Energy bounds for the spin-1 transverse-field Ising chain with bonds from the substitution A → ABAB, B → AA

An infinite chain has spins Sₙ of length 1 (ħ = 1). A bond of type A adds −SˣₙSˣₙ₊₁ to H, and one of type B adds −0.25 SˣₙSˣₙ₊₁. Each site adds −Sᶻₙ. The letters are those of the infinite word that A → ABAB, B → AA generates. Bound the ground-state energy per site, e.

Bounds are rounded outwards (lower ones down, upper ones up). Gaps come from the printed bounds.

The word begins ABABAAABABAAABABABABABAB. The letter counts transform by [[2, 2], [2, 0]], with leading eigenvalue 1 + √5, so A and B have frequencies (−1 + √5)/2 and (3 − √5)/2. Counting longer words in the substituted ones gives theirs likewise. Share each term equally among the windows of three spins that hold it. H is the sum of the windows' operators, so e is at least the mean of their lowest levels.

bonds | frequency | operator | lowest level
AA | −2 + √5 | −0.5 Sˣ₁Sˣ₂ − 0.5 Sˣ₂Sˣ₃ − (1/3) Sᶻ₁ − (1/3) Sᶻ₂ − (1/3) Sᶻ₃ | −1.2896
AB | (3 − √5)/2 | −0.5 Sˣ₁Sˣ₂ − 0.125 Sˣ₂Sˣ₃ − (1/3) Sᶻ₁ − (1/3) Sᶻ₂ − (1/3) Sᶻ₃ | −1.1207
BA | (3 − √5)/2 | −0.125 Sˣ₁Sˣ₂ − 0.5 Sˣ₂Sˣ₃ − (1/3) Sᶻ₁ − (1/3) Sᶻ₂ − (1/3) Sᶻ₃ | −1.1207

So e ≥ −1.1606.

On four spins equal shares give −1.1469. Shares may depend on the word, if they still add up along the chain. These optimized and rounded ones do better:

bonds | frequency | operator | lowest level
AAA | (−2 + √5)/2 | −0.26 Sˣ₁Sˣ₂ − 0.48 Sˣ₂Sˣ₃ − 0.26 Sˣ₃Sˣ₄ − 0.14 Sᶻ₁ − 0.36 Sᶻ₂ − 0.36 Sᶻ₃ − 0.14 Sᶻ₄ | −1.2635
AAB | (−2 + √5)/2 | −0.26 Sˣ₁Sˣ₂ − 0.74 Sˣ₂Sˣ₃ − 0.13 Sˣ₃Sˣ₄ − 0.14 Sᶻ₁ − 0.5 Sᶻ₂ − 0.82 Sᶻ₃ − 0.04 Sᶻ₄ | −1.6920
ABA | (3 − √5)/2 | 0 | 0
BAA | (−2 + √5)/2 | −0.12 Sˣ₁Sˣ₂ − 0.74 Sˣ₂Sˣ₃ − 0.26 Sˣ₃Sˣ₄ − 0.04 Sᶻ₁ − 0.82 Sᶻ₂ − 0.5 Sᶻ₃ − 0.14 Sᶻ₄ | −1.6884
BAB | (5 − 2√5)/2 | −0.12 Sˣ₁Sˣ₂ − Sˣ₂Sˣ₃ − 0.13 Sˣ₃Sˣ₄ − 0.04 Sᶻ₁ − 0.96 Sᶻ₂ − 0.96 Sᶻ₃ − 0.04 Sᶻ₄ | −2.1615

So e ≥ −1.1187.

From above, cut the chain into blocks in symmetrized ground states, so that cut bonds average to zero. For example, open blocks have ground energies −2.136 for A, −2.008 for B, −4.538 for AAA, −4.336 for AAB, −4.288 for ABA and −4.158 for BAB. Optimized cuts give e ≤ −1.067 for blocks of up to 2 spins, −1.100 for 4, −1.103 for 6, −1.104 for 8 and −1.104 for 10. With up to six, the main blocks are AAABA (49% of the spins), ABABA (22%) and ABAAA (22%). After 6 substitutions A and B become blocks of 1344 and 832 spins that tile the chain with the frequencies of A and B. On them, matrix-product states of bond dimension 16 have energies of at most −1488.26 and −920.66, so the mean energy over the mean length gives e ≤ −1.107.

In the optimized lower bounds below, each window may pass to the next any operator on their common spins, which can beat the shares printed above. A gap is the distance to −1.107, as a fraction of |e| ≈ 1.107.

spins | words | equal shares | gap | optimized | gap | time
3 | 3 | −1.1606 | 4.8% | −1.129 | 2.0% | 0.08 s
4 | 5 | −1.1469 | 3.6% | −1.118 | 0.99% | 0.4 s

Hence −1.118 ≤ e ≤ −1.107. The lower bound comes from the optimized windows of four spins in this table, by a separate certificate that is not printed.